Is there a gap in a qubit chain with the moves 001 ↔ 010 and 011 ↔ 101 ↔ 110?

Each site of an infinite chain has the states |0⟩, |1⟩, and H = Σhᵢ, where hᵢ acts on 3 consecutive sites as 2P₁ + P₂ + 2P₃, with orthogonal projectors on
P₁: 2|001⟩ − |010⟩
P₂: |011⟩ + 3|101⟩ − |110⟩
P₃: |100⟩
Bound Δ, the infimum of the positive spectrum over all finite defects and domain walls between zero-energy states.

Lower bounds on the levels εₘ are rounded down.

The moves conserve the count N(1). Up to period 3, the repeating patterns on which no term acts are 0 and 1.

Upper bounds. H maps a finite defect in such patterns only to other shapes and positions of it, and any positive level among these is at least Δ (z is the Bloch phase per step, tried at ±1). A search of hundreds of defects for low levels gave these examples:
- …000 1 000… only hops, in steps of 1. On it 5H = 20 − 4z − 4z⁻¹. At z = 1 this is 12/5.
- …111 0 111… only hops, in steps of 2. On it 11H = 11 − z − z⁻¹. At z = 1 this is 9/11.

On 4 sites, h₁+h₂ splits the strings on which it acts into connected classes:
0001 0010 0100: [[8,−4,0], [−4,10,−4], [0,−4,12]]/5, eigenvalues 4/5, 2, 16/5
0011 0101 0110 1001 1010 1100: [[93,−29,−5,0,0,0], [−29,67,−15,0,0,0], [−5,−15,10,0,15,−5], [0,0,0,198,−44,0], [0,0,15,−44,67,−15], [0,0,−5,0,−15,115]]/55, eigenvalues 0.0164, 0.898, 1.05, 2.04, …
0111 1011 1101 1110: [[1,3,−1,0], [3,10,0,−1], [−1,0,10,−3], [0,−1,−3,1]]/11, eigenvalues 0 (×2), 1 (×2)
1000: 2

On 5 sites, h₁+h₂+h₃ has these classes:
00001 00010 00100 01000: [[8,−4,0,0], [−4,10,−4,0], [0,−4,20,−4], [0,0,−4,12]]/5, characteristic polynomial (x − 2)(25x³ − 200x² + 448x − 256), eigenvalues 0.877, 2, 2.56, 4.57
the 10 strings connected to 00011: eigenvalues 0.882, 1.48, 2, 2.07, …
the 10 strings connected to 00111: eigenvalues 0.00291, 0.920, 0.940, 1.01, …
01111 10111 11011 11101 11110: [[1,3,−1,0,0], [3,10,0,−1,0], [−1,0,11,0,−1], [0,−1,0,10,−3], [0,0,−1,−3,1]]/11, eigenvalues 0 (×2), 10/11, 1, 12/11
10000: 2

Lower bounds. Let εₘ be the least nonzero level of m consecutive terms with open ends. Terms more than 2 apart commute, so their products are ≥ 0, and ‖h‖ ≤ 2. Squaring the block and adding its translates, as Knabe did, then gives Δ ≥ (mεₘ − 2² × 2)/(m − 2), which no length below makes positive. A semidefinite program also looks for a γ for which H² − γH splits into positive m-term pieces and positive distant products, so Δ ≥ γ.
m | largest matrix | εₘ ≥ | in the class of | unknowns in the program | γ | seconds
3 | 10 | 0.00291 | 00111 | 31 | fails (≈ −0.093) | 0.03
4 | 20 | 0.000398 | 001111 | 127 | fails (≈ −0.013) | 0.04
5 | 35 | 0.00004 | 0011111 | 476 | fails (≈ −0.0013) | 0.2
6 | 70 | 0.000005 | 00111111 | 1759 | none | 1
7 | 126 | 0.0000006 | 001111111 | 6539 | none | 32
8 | 252 | 0.00000006 | 0011111111 | – | not run | 0.09

So Δ ≤ 9/11, and none of these lower bounds is positive.